A parabolic quantum dot with Dresselhaus coupling in a magnetic field

An electron in the continuum plane has H = ½π² + 18r² + 0.75(σ_xπ_x − σ_yπ_y), with π = p + 1.75(−y, x) for a field B = 3.5, Pauli matrices σ and ħ = m = e = 1. Enclose E, the second level with J = L_z − σ_z/2 = −1/2.

Bounds, including intermediate ones, are rounded outwards (lower ones down, upper ones up). Relative gaps and percentages come from the printed numbers.

The Fock–Darwin frequencies are Ω = √(36 + 3.0625) = 6.25 and Ω ± B/2 = 8 and 4.5. With n₊ and n₋ circular quanta, L_z = n₊ − n₋ and the energy is 6.25 + 8n₊ + 4.5n₋. The coupling raises n₊ while turning ↓ to ↑, with the squared element (0.75·8)²(n₊ + 1)/6.25 = 5.76(n₊ + 1), and raises n₋ while turning ↑ to ↓, with 1.8225(n₋ + 1). The sector is a chain with energies aᵢ and bonds bᵢ from i to i + 1:
i | n₊, n₋, spin | aᵢ | bᵢ²
0 | 0, 0, ↑ | 6.25 | 1.8225
1 | 0, 1, ↓ | 10.75 | 5.76
2 | 1, 1, ↑ | 18.75 | 3.645
3 | 1, 2, ↓ | 23.25 | 11.52
4 | 2, 2, ↑ | 31.25 | 5.4675
5 | 2, 3, ↓ | 35.75 | 17.28
6 | 3, 3, ↑ | 43.75 | 7.29
7 | 3, 4, ↓ | 48.25 | 23.04

Cutting the chain gives upper bounds. For lower bounds, Cauchy–Schwarz trades each bond b of the tail for shifts −w and −b²/w of its two sites. If the tail then stays above ε, there are at most as many levels below ε as negative pivots dᵢ = aᵢ − ε − bᵢ²/dᵢ₊₁.

Keep 3 sites, with w alternating between 0.3 and 0.57 from b₂ on. Site 3 becomes 23.25 − 0.57 − 3.645/0.3 ≥ 10.530, and site 4 becomes 31.25 − 0.3 − 11.52/0.57 ≥ 10.739. Every two sites these rise by 6.4 and 2.4. At ε = 10.461:
  d₂ = 8.289 − 0.3 ≈ 7.989
  d₁ = 0.289 − 5.76/7.989 ≈ −0.43199
  d₀ = −4.211 + 1.8225/0.43199 ≈ 0.0078
With one negative pivot, E ≥ 10.461. The plain cut at ε = 10.484 has
  d₂ = 8.266
  d₁ = 0.266 − 5.76/8.266 ≈ −0.43083
  d₀ = −4.234 + 1.8225/0.43083 ≈ −0.0038
With two negative pivots, E ≤ 10.484.

Keep 6 sites, with w alternating between 0.53 and 0.2 from b₅ on. Site 6 becomes 43.75 − 0.2 − 17.28/0.53 ≥ 10.94622641, and site 7 becomes 48.25 − 0.53 − 7.29/0.2 ≥ 11.27000000. Every two sites these rise by 1.6 and 3.4. At ε = 10.46181855:
  d₅ = 25.28818145 − 0.53 ≈ 24.7581815
  d₄ = 20.78818145 − 5.4675/24.7581815 ≈ 20.56734536
  d₃ = 12.78818145 − 11.52/20.56734536 ≈ 12.228070274
  d₂ = 8.28818145 − 3.645/12.228070274 ≈ 7.9900968039
  d₁ = 0.28818145 − 5.76/7.9900968039 ≈ −0.43271094234
  d₀ = −4.21181855 + 1.8225/0.43271094234 ≈ 0.000000061
With one negative pivot, E ≥ 10.46181855. The plain cut at ε = 10.46181879 has
  d₅ = 25.28818121
  d₄ = 20.78818121 − 5.4675/25.288 ≈ 20.57197
  d₃ = 12.78818121 − 11.52/20.57197 ≈ 12.228196
  d₂ = 8.28818121 − 3.645/12.228196 ≈ 7.99009963
  d₁ = 0.28818121 − 5.76/7.99009963 ≈ −0.4327109274
  d₀ = −4.21181879 + 1.8225/0.4327109274 ≈ −0.000000034
With two negative pivots, E ≤ 10.46181879.

In exact arithmetic, with gaps relative to the oscillator energy 6.25:
sites | first w | lower | upper | relative gap | seconds
2 | 0.73 | 10.45 | 11.13 | 0.11 | 0.04
3 | 0.3 | 10.461 | 10.484 | 0.0037 | 0.04
4 | 0.57 | 10.4618 | 10.4629 | 1.8e-4 | 0.04
5 | 0.23 | 10.461818 | 10.461830 | 1.9e-6 | 0.06
6 | 0.53 | 10.46181855 | 10.46181879 | 3.8e-8 | 0.04

The eigenstate's weights on sites 0 to 5 are about 0.0859, 0.8367, 0.0755, 0.0018, 5.0e-5 and 4.5e-7 (uncertified). They give ⟨σ_z⟩ ≈ −0.677. Second-order perturbation theory from site 1 gives 10.75 + 1.8225/4.5 − 5.76/8 ≈ 10.4350, which is below the best lower bound by 0.43% of 6.25.

The lowest level at six values of J:
J | without the coupling | lower | upper
3/2 | 14.25 | 12.98715 | 12.98716
1/2 | 6.25 | 5.57480 | 5.57481
−1/2 | 6.25 | 5.84093 | 5.84094
−3/2 | 10.75 | 9.99257 | 9.99258
−5/2 | 15.25 | 14.18384 | 14.18385
−7/2 | 19.75 | 18.40361 | 18.40362
Of these, J = 1/2 is the lowest. Any other J has n₊ ≥ 2 or n₋ ≥ 4, so its quanta carry at least 16. Completing squares with a share 0.2 of that energy absorbs the coupling, and leaves at least 6.25 + 0.8·16 + min(−0.72/0.2, −0.405/0.2) ≥ 15.450, so J = 1/2 is the ground state.